Handy–Bessis bounds for the double well 0.25x¹² − x⁴

A particle on the whole line has H = ½p² + V, with V = 0.25x¹² − x⁴ and ħ = m = 1. V has local minima of −0.770 at x ≈ ±1.04; a local maximum of 0 at x = 0. Bound the lowest level, E₀.

Bounds, including derived ones, are rounded outwards (lower ones down, upper ones up). Widths come from the printed numbers.

The lowest state has no node, so μₜ = ∫xᵗψ dx are the moments of a positive measure. For a test function h, (H − E)h = R with
  R = −0.5h″ + (0.25x¹² − x⁴ − E)h.
At E = E₀, ∫Rψ dx = 0. Taking h = xᵗ for even t gives
  0.25μₜ₊₁₂ − μₜ₊₄ − Eμₜ − 0.5t(t − 1)μₜ₋₂ = 0
With μ₀ = 1, in terms of E, μ₂, μ₄, μ₆, μ₈ and μ₁₀,
  μ₁₂ = 4E + 4μ₄
  μ₁₄ = 4 + 4Eμ₂ + 4μ₆
  μ₁₆ = 24μ₂ + 4Eμ₄ + 4μ₈
  μ₁₈ = 60μ₄ + 4Eμ₆ + 4μ₁₀
  μ₂₀ = 16E + 16μ₄ + 112μ₆ + 4Eμ₈

Their Hankel matrix must be positive. For instance,
  μ₈μ₁₂ − μ₁₀² = 4Eμ₈ − μ₁₀² + 4μ₄μ₈ ≥ 0
  μ₁₀μ₁₄ − μ₁₂² = −16E² + 4μ₁₀ − 32Eμ₄ + 4Eμ₁₀μ₂ + 4μ₁₀μ₆ − 16μ₄² ≥ 0
Where that fails, some h has R > 0, which the integral above forbids at E₀. At E = 0.1,
  h = x⁶ − 4x⁴ − 3x² + 19
  h″ = 30x⁴ − 48x² − 6
  R = 0.25x¹⁸ − x¹⁶ − 0.75x¹⁴ + 4.75x¹² − x¹⁰ + 4x⁸ + 2.9x⁶ − 33.6x⁴ + 24.3x² + 1.1
R is positive, with minimum 0.68 at x ≈ ±1.04. As h > 0 too, the local energy E + R/h exceeds E, and E₀ > 0.1 (Barta).
At E = 0.8,
  h = x⁶ − 20x⁴ + 130x² − 170
  h″ = 30x⁴ − 240x² + 260
  R = 0.25x¹⁸ − 5x¹⁶ + 32.5x¹⁴ − 42.5x¹² − x¹⁰ + 20x⁸ − 130.8x⁶ + 171x⁴ + 16x² + 6
R is positive, with minimum 6.0 at x = 0. Here h changes sign at x ≈ ±1.31. Kept only where h < 0, so that hR < 0, the test function is a trial state of energy below E, so E₀ < 0.8.
The table has the best bounds found as more moments are used, each with an exactly checked h. Diagonalization guides the search for E. The interval's width is relative to the first excitation energy, E₁ − E₀ ≈ 1.47.

moments up to | largest parity block | E₀ | width | seconds
x¹² | 4 | ≥ −0.78 | — | 0.02
x¹⁴ | 4 | ≥ −0.78 | — | 0.02
x¹⁶ | 5 | ≥ −0.55 | — | 0.02
x²⁰ | 6 | [0.34, 0.60] | 0.18 | 0.03
x²⁴ | 7 | [0.35, 0.427] | 0.052 | 0.04
x²⁸ | 8 | [0.4081, 0.425] | 0.011 | 0.05
x³² | 9 | [0.4082, 0.4120] | 0.0026 | 0.06
x⁴⁰ | 11 | [0.41120, 0.411366] | 1.1×10⁻⁴ | 0.08

Any positive factor may multiply both the measure and the test function, which changes the recursion. With moments up to x²⁴, and factors scaled to the diagonalized state's size:

factor | E₀ | width
exp(−0.3x²) | [0.35, 0.428] | 0.053
exp(−0.8x²) | [0.379, 0.453] | 0.050
exp(−2x²) | [0.35, 0.47] | 0.082
exp(−0.2x⁴) | [0.396, 0.431] | 0.024
exp(−0.5x⁴) | [0.404, 0.430] | 0.018
exp(−1.3x⁴) | [0.21, 0.52] | 0.21

With the factor exp(−0.5x⁴),
  R = −0.5h″ + 2x³h′ + (0.25x¹² − 2x⁶ − x⁴ + 3x² − E)h
  0.25μₜ₊₁₂ − 2μₜ₊₆ − μₜ₊₄ + (2t + 3)μₜ₊₂ − Eμₜ − 0.5t(t − 1)μₜ₋₂ = 0
At E = 0.1,
  h = x⁴ − 0.5x² + 4
  h′ = 4x³ − x
  h″ = 12x² − 1
  R = 0.25x¹⁶ − 0.125x¹⁴ + x¹² − 2x¹⁰ + 3.5x⁶ − 7.6x⁴ + 6.05x² + 0.1
R is positive, with minimum 0.10 at x = 0. Also h > 0, so E₀ > 0.1.
At E = 0.46,
  h = x⁸ + 50x⁶ − 160x⁴ + 147x² − 328
  h′ = 8x⁷ + 300x⁵ − 640x³ + 294x
  h″ = 56x⁶ + 1500x⁴ − 1920x² + 294
  R = 0.25x²⁰ + 12.5x¹⁸ − 40x¹⁶ + 34.75x¹⁴ − 183x¹² + 289x¹⁰ + 615.54x⁸ − 1302x⁶ + 680.6x⁴ − 91.62x² + 3.88
R is positive, with minimum 0.24 at x ≈ ±0.297. Here h changes sign at x ≈ ±1.68, so E₀ < 0.46.

moments up to | E₀ with this factor | width | seconds
x¹² | ≥ −1.78 | — | 0.04
x¹⁴ | [−0.25, 1.05] | 0.88 | 0.04
x¹⁶ | [0.22, 1.05] | 0.56 | 0.04
x²⁰ | [0.35, 0.446] | 0.065 | 0.03
x²⁴ | [0.404, 0.430] | 0.018 | 0.05
x²⁸ | [0.4099, 0.4142] | 0.0029 | 0.05
x³² | [0.4107, 0.41147] | 5.2×10⁻⁴ | 0.06
x⁴⁰ | [0.411321, 0.411343] | 1.5×10⁻⁵ | 0.1

E₀ is concave in the coefficient of x⁴ in V, with slope ⟨x⁴⟩. The same method gives E₀ ≥ 0.386472 at −1.1 and E₀ ≥ 0.435261 at −0.9. The chords to E₀ ≤ 0.411343 at −1 put ⟨x⁴⟩ in [0.2391, 0.2488], and diagonalization gives 0.2438.

Perturbation theory about the oscillator 8x², whose lowest state is exp(−2x²), multiplies that state by 1 + h₁ + h₂ + …, with
  h₁ = (16309995x² + 775140x⁴ − 221760x⁶ − 190080x⁸ − 135168x¹⁰ − 81920x¹²)/15728640
Its partial sums, of the terms as rounded, compare with the best bounds on E₀ as follows.

order | energy term | sum | (sum − nearer bound)/(E₁ − E₀)
0 and 1 | ≈ 0.963 | 0.963 | 0.38
2 | ≈ −0.277 | 0.686 | 0.19
3 | ≈ 0.007 | 0.693 | 0.19
4 | ≈ −15.516 | −14.823 | −10

Let E* be the lowest level for odd states. With test functions x exp(−0.5x⁴) h,
  R = −0.5h″ + (2x³ − x⁻¹)h′ + (0.25x¹² − 2x⁶ − x⁴ + 5x² − E)h
  0.25μₜ₊₁₂ − 2μₜ₊₆ − μₜ₊₄ + (2t + 5)μₜ₊₂ − Eμₜ − 0.5t(t + 1)μₜ₋₂ = 0
  μ₁₂ = 4E − 20μ₂ + 4μ₄ + 8μ₆
  μ₁₄ = 12 + 4Eμ₂ − 36μ₄ + 4μ₆ + 8μ₈
  μ₁₆ = 40μ₂ + 4Eμ₄ − 52μ₆ + 4μ₈ + 8μ₁₀
At E = 1.75,
  h = x¹⁰ + 20x⁸ − 230x⁶ + 650x⁴ − 705x² + 1200
  h′ = 10x⁹ + 160x⁷ − 1380x⁵ + 2600x³ − 1410x
  h″ = 90x⁸ + 1120x⁶ − 6900x⁴ + 7800x² − 1410
  R = 0.25x²² + 5x²⁰ − 57.5x¹⁸ + 160.5x¹⁶ − 217.25x¹⁴ + 765x¹² − 651.75x¹⁰ − 3240x⁸ + 6437.5x⁶ − 3852.5x⁴ + 733.75x² + 15
R is positive, with minimum 9.0 at x ≈ ±1.19. Also h > 0, so E* > 1.75.
At E = 1.95,
  h = x⁶ − 3.3x⁴ + 4.1x² − 6.8
  h′ = 6x⁵ − 13.2x³ + 8.2x
  h″ = 30x⁴ − 39.6x² + 8.2
  R = 0.25x¹⁸ − 0.825x¹⁶ + 1.025x¹⁴ − 3.7x¹² + 5.6x¹⁰ + 12.1x⁸ − 35.35x⁶ + 29.135x⁴ − 8.995x² + 0.96
R is positive, with minimum 0.030 at x ≈ ±0.514. Here h changes sign at x ≈ ±1.65, so E* < 1.95.
Moments up to x⁴⁰ put E* in [1.878182, 1.878226], and E* − E₀ in [1.466839, 1.466905].